Frustrated array of π junctions at offset charge 1/2 on the breathing pyrochlore lattice: moment bootstrap

On the infinite breathing pyrochlore lattice (up and down tetrahedra share corners), each site has a phase θ and an integer charge n = −i∂/∂θ. A site has 3 up bonds and 3 down bonds. With ν = n − 1/2 and θ_ij = θ_i − θ_j,
H = ½ Σ ν_i² + 0.05 Σ_up cos θ_ij + 0.1 Σ_down cos θ_ij.
Bound the ground-state energy per site, e.

Bounds and proved ranges are rounded outwards (lower ends down, upper ends up). Gaps come from the rounded bounds.

A first lower bound is an uncertainty relation. Let C + iS = −0.05 Σ_up exp i(θ − θ_j) − 0.1 Σ_down exp i(θ − θ_j) around a site, so that C² + S² ≤ 0.2025. For A = ν − i(3/4)S, A†A ≥ 0 reads ν² ≥ ¾C − (9/16)S². A site's energy is at least ½ν² − ½C ≥ (9/32)C² − (1/8)C − 729/12800, so e ≥ −0.071. Using instead ν² ≥ 1/4 and C ≤ 0.45 gives −0.1.

Trial states give the upper bounds 0.1048 from a mean-field product with ⟨n⟩ = 0.50 and |⟨exp iθ⟩| = 0.54; 0.0978 from a product of clusters of 4 sites.

The bootstrap works with the moments of a large periodic lattice's ground state, which stays a ground state when averaged over the space group, complex conjugation, the global phase and (θ, ν) → (−θ, −ν). Let 1 be a neighbour of site 0 across an up bond and 2 be a neighbour across a down bond, with a prime for another such neighbour, and average over the choices. Products are Weyl-ordered. Then
e = ½⟨ν²⟩ + 0.075⟨cos(θ₀ − θ₁)⟩ + 0.15⟨cos(θ₀ − θ₂)⟩.
Minimizing this under constraints that the ground state obeys gives a lower bound. For any operators O, the matrix ⟨O†O′⟩ is positive (positivity), and ⟨[H, O]⟩ = 0 (stationarity). As no O can lower the energy, the matrix G(O, O′) = ½⟨O†[H, O′] + O′†[H, O]⟩ is positive too (stability). For example,
⟨[H, ν₀ exp i(θ₀ − θ₁)]⟩ = 0.025 + 0.05⟨cos(θ₁ − θ₁′)⟩ + 0.15⟨cos(θ₁ − θ₂)⟩ − ⟨ν₀ν₁ cos(θ₀ − θ₁)⟩ + ⟨ν₀² cos(θ₀ − θ₁)⟩ − 0.025⟨cos(2θ₀ − 2θ₁)⟩ − 0.05⟨cos(2θ₀ − θ₁ − θ₁′)⟩ − 0.15⟨cos(2θ₀ − θ₁ − θ₂)⟩ = 0
⟨[H, ν₀ exp i(θ₀ − θ₂)]⟩ = 0.05 + 0.075⟨cos(θ₁ − θ₂)⟩ + 0.1⟨cos(θ₂ − θ₂′)⟩ − ⟨ν₀ν₂ cos(θ₀ − θ₂)⟩ + ⟨ν₀² cos(θ₀ − θ₂)⟩ − 0.05⟨cos(2θ₀ − 2θ₂)⟩ − 0.075⟨cos(2θ₀ − θ₁ − θ₂)⟩ − 0.1⟨cos(2θ₀ − θ₂ − θ₂′)⟩ = 0
G(ν, ν) = −0.075⟨cos(θ₀ − θ₁)⟩ − 0.15⟨cos(θ₀ − θ₂)⟩
G(exp(iθ), exp(iθ)) = 1/2
G(ν exp(iθ), ν exp(iθ)) = 1/8 + (3/2)⟨ν²⟩ − 0.075⟨cos(θ₀ − θ₁)⟩ − 0.15⟨cos(θ₀ − θ₂)⟩
G(exp(iθ), ν exp(iθ)) = 1/4 + ⟨ν²⟩

The first rung is positivity for the operators 1, ν₀, and ν_j and exp ±iθ_0j for the 6 neighbours j of site 0. Later rungs add stationarity and stability, which grow with the moments in use, and these groups of operators (not counting any that the first rung has):
phases (25 operators): exp iθ within two steps
far (66 operators): ν and exp iθ_ij on bonds with an end within one step
two-step (66 operators): exp iθ_ik for two-step paths ijk that contain site 0
doubles (12 operators): exp 2iθ_ij on bonds at site 0
kicks (38 operators): exp iθ_i times 1, ν_i, ν_j or exp iθ_ij on the same bonds
currents (24 operators): ν_i exp ±iθ_ij there
integers: ⟨O†N(N − 1)O′⟩ is positive for phase factors O, as N = n₀ or n₀ + n_j is a whole number
Each dual certificate is checked in interval arithmetic. Its residual is controlled by a priori bounds from ⟨ν²⟩ ≤ 0.71, which holds because e is at most the energy of n = 0.

Each row keeps the earlier constraints. Where there was a choice, the first column shows the gap that each candidate would leave, and the best was taken. Gaps to 0.0978 are relative to the best trial state's gain over the state n = 0, which is 1/8 − 0.0978 = 0.0272.
gap if added | added | moments | largest matrix | e ≥ | gap | seconds (other candidates excluded)
– | first rung | 15 | 20 | −0.0189 | 429% | 0.01
phases 429%, far 426%, two-step 412%, doubles 429%, kicks 394%, currents 394%, integers 122%, stationarity 429%, stability 429% | integers | 119 | 20 | 0.0646 | 122% | 0.04
phases 122%, far 119%, two-step 107%, doubles 122%, kicks 71%, currents 87%, stationarity 122%, stability 122% | kicks | 139 | 38 | 0.0785 | 71% | 0.07
phases 65%, far 71%, two-step 71%, doubles 71%, currents 68%, stationarity 58%, stability 50% | stability | 306 | 38 | 0.0843 | 50% | 0.2
phases 50%, far 48%, two-step 48%, doubles 50%, currents 44%, stationarity 45% | currents | 306 | 44 | 0.0858 | 44% | 0.4
phases 44%, far 42%, two-step 42%, doubles 44%, stationarity 42% | far | 700 | 110 | 0.0865 | 42% | 2
phases 42%, two-step 41%, doubles 41%, stationarity 40% | stationarity | 700 | 110 | 0.0869 | 40% | 1
phases 40%, two-step 40%, doubles 40% | two-step | 1434 | 164 | 0.0870 | 40% | 8
phases 40%, doubles 40% | doubles | 1648 | 176 | 0.0870 | 40% | 11
– | phases | 1734 | 176 | 0.0870 | 40% | 12
The last rung has 139 stationarity equations. Its gap is 390% without integers, 54% without stability, 46% without kicks, 43% without currents and still 40% without any one of stationarity, two-step, far, doubles or phases.

Some optimal moments of the first and last rungs follow. They are uncertified, and quantities at an optimum use their unrounded values. Extremizing a moment on the last rung, with the energy held below the best trial state's, proves a range for it. A dash marks a first-rung moment that isn't in e, or a range that wasn't calculated.
moment | first rung | last rung | proved range
⟨ν²⟩ | 0.024 | 0.253 | 0.251 to 0.278
⟨cos(θ₀ − θ₁)⟩ | −0.14 | −0.17 | −0.18 to −0.01
⟨cos(θ₀ − θ₂)⟩ | −0.137 | −0.179 | −0.186 to −0.103
⟨ν₀ν₁⟩ | – | −0.038 | –
⟨cos(2θ₀ − 2θ₁)⟩ | – | 0.032 | –
At the last optimum, G(exp(iθ), ν exp(iθ))² ≤ G(exp(iθ), exp(iθ)) G(ν exp(iθ), ν exp(iθ)) reads 0.503² ≤ 0.500 × 0.545. In all, 0.0870 ≤ e ≤ 0.0978.

With integers, kicks, stability, currents and far added, at other Josephson couplings:
factor | e ≥ | trial state's e | ⟨ν²⟩
1/4 | 0.1159 | 0.1186 | 0.2499 to 0.2570
1/2 | 0.1064 | 0.1119 | 0.249 to 0.266
2 | 0.042 | 0.067 | 0.249 to 0.327
4 | −0.056 | −0.003 | 0.24 to 0.42